Bound states of a waveguide dead end with one lead

· · · · · · A · ·
· · · · · · B C ·
· · · D · · E · ·
· · · F G H I J K
L M N O · · · · ·
↓ · P · · · · · ·

The lettered columns are 2, 1, 1, 1, 1, 2, 1, 1 and 1 wide, and the rows, from the top, 1, 2, 2, 2, 1 and 1 high. The arrow continues its row or column to infinity. With hard walls, bound the eigenvalues λₙ of −∇² below the continuum.

Bounds are rounded outwards (lower ones down, upper ones up).

The lead is 2 wide, so the continuum's edge is π²/4 = 2.467401. Cutting off the lead and separating these pieces, with Neumann conditions on all sides that aren't entirely wall, can only lower any level that lies below the edge:

piece | size | hard on | levels/π²
ABE | 1×5 | left, top | too high: (1/2)² + (1/10)² = 13/50
C | 1×2 | right, bottom, top | too high: (1/2)² + (1/2)² = 1/2
DF | 1×4 | left, top | too high: (1/2)² + (1/8)² = 17/64
GH | 3×2 | bottom, top | too high: 0 + (1/2)² = 1/4
IJK | 3×2 | right, bottom | (1/6)² + (1/4)² = 13/144; too high: (1/2)² + (1/4)² = 5/16
LM | 3×1 | left, top | too high: (1/6)² + (1/2)² = 5/18
NP | 1×2 | bottom, top | too high: 0 + (1/2)² = 1/4
O | 1×1 | right, bottom | too high: (1/2)² + (1/2)² = 1/2

With one value below 1/4, at most one level lies there. Hard walls around FGHIJK give 53/196, too high to show binding.

Hersch's method gives each shared border its own number p, and adds p∫ψ² over that border to the energy on one side and −p∫ψ² on the other, which changes nothing in total. Each rectangle then separates into intervals with these Robin coefficients at their ends (∞ at walls, 0 at leads), and the lettered part's energy is at least the lowest rectangle's level. The table gives each interval's two coefficients and its ground state, with rounded constants and coordinates measured within the rectangle, and adds up the exact levels, each rounded down.

cell | x ends: ground state | y ends: ground state | level ≥
A | (∞, ∞): sin(πx) | (−2.74, ∞): sinh(2.72(1−y)) | 9.869 − 7.378 = 2.491
B | (∞, 1): sin(2.03x) | (−1.29, 2.74): sinh(1.28(2−y) + 0.51) | 4.115 − 1.651 = 2.464
C | (−1, ∞): (1−x) | (∞, ∞): sin(πy/2) | 2.467
D | (∞, ∞): sin(πx) | (−2.72, ∞): sinh(2.72(2−y)) | 9.869 − 7.398 = 2.471
E | (∞, ∞): sin(πx) | (−2.72, 1.29): cosh(2.72(2−y) + 0.52) | 9.869 − 7.399 = 2.470
F | (∞, −0.54): sin(1.12x) | (1.75, 2.72): sin(1.10(2−y) + 0.38) | 1.259 + 1.206 = 2.465
G | (0.54, −0.35): sin(0.0307x + 0.057) | (∞, ∞): sin(πy/2) | 0.0009 + 2.467 = 2.4679
H | (0.35, −0.22): sinh(0.105x + 0.31) | (∞, ∞): sin(πy/2) | −0.012 + 2.467 = 2.455
I | (0.22, 0.5): cos(0.814x − 0.26) | (∞, 2.72): sin(1.34y) | 0.663 + 1.800 = 2.463
J | (−0.5, 1): 1 + 1.00(1−x) | (∞, ∞): sin(πy/2) | 2.467
K | (−1, ∞): (1−x) | (∞, ∞): sin(πy/2) | 2.467
L | (∞, −0.5): x | (0, ∞): cos(πy/2) | 2.467
M | (0.5, −2.7): cosh(2.72x + 0.19) | (∞, ∞): sin(πy) | −7.379 + 9.869 = 2.490
N | (2.7, −1.85): sinh(1.83x + 0.83) | (2.74, ∞): sin(2.42(1−y)) | −3.356 + 5.848 = 2.492
O | (1.85, ∞): sin(2.26(1−x)) | (∞, −1.75): sinh(1.62y) | 5.095 − 2.617 = 2.478
P | (∞, ∞): sin(πx) | (∞, −2.74): sinh(2.72y) | 9.869 − 7.378 = 2.491

The lowest is 2.455, which is below the edge and decides nothing.

Cut each lead off. A hard wall at the cut raises the levels. A Robin wall with the coefficient κ = √(t − ε), where t is that lead's threshold, can only lower any level that lies below the energy ε. With ε at the edge, finite elements (Lehmann–Goerisch from below, Ritz from above) bracket the count:

lead kept, in widths | Robin levels ≥ | hard levels ≤ | count | time
0 | 2.544 | 2.545 | 0 | 0.4 s
1/2 | 2.544 | 2.545 | 0 | 0.4 s
3/2 | 2.544 | 2.545 | 0 | 0.3 s

So no level lies below the edge.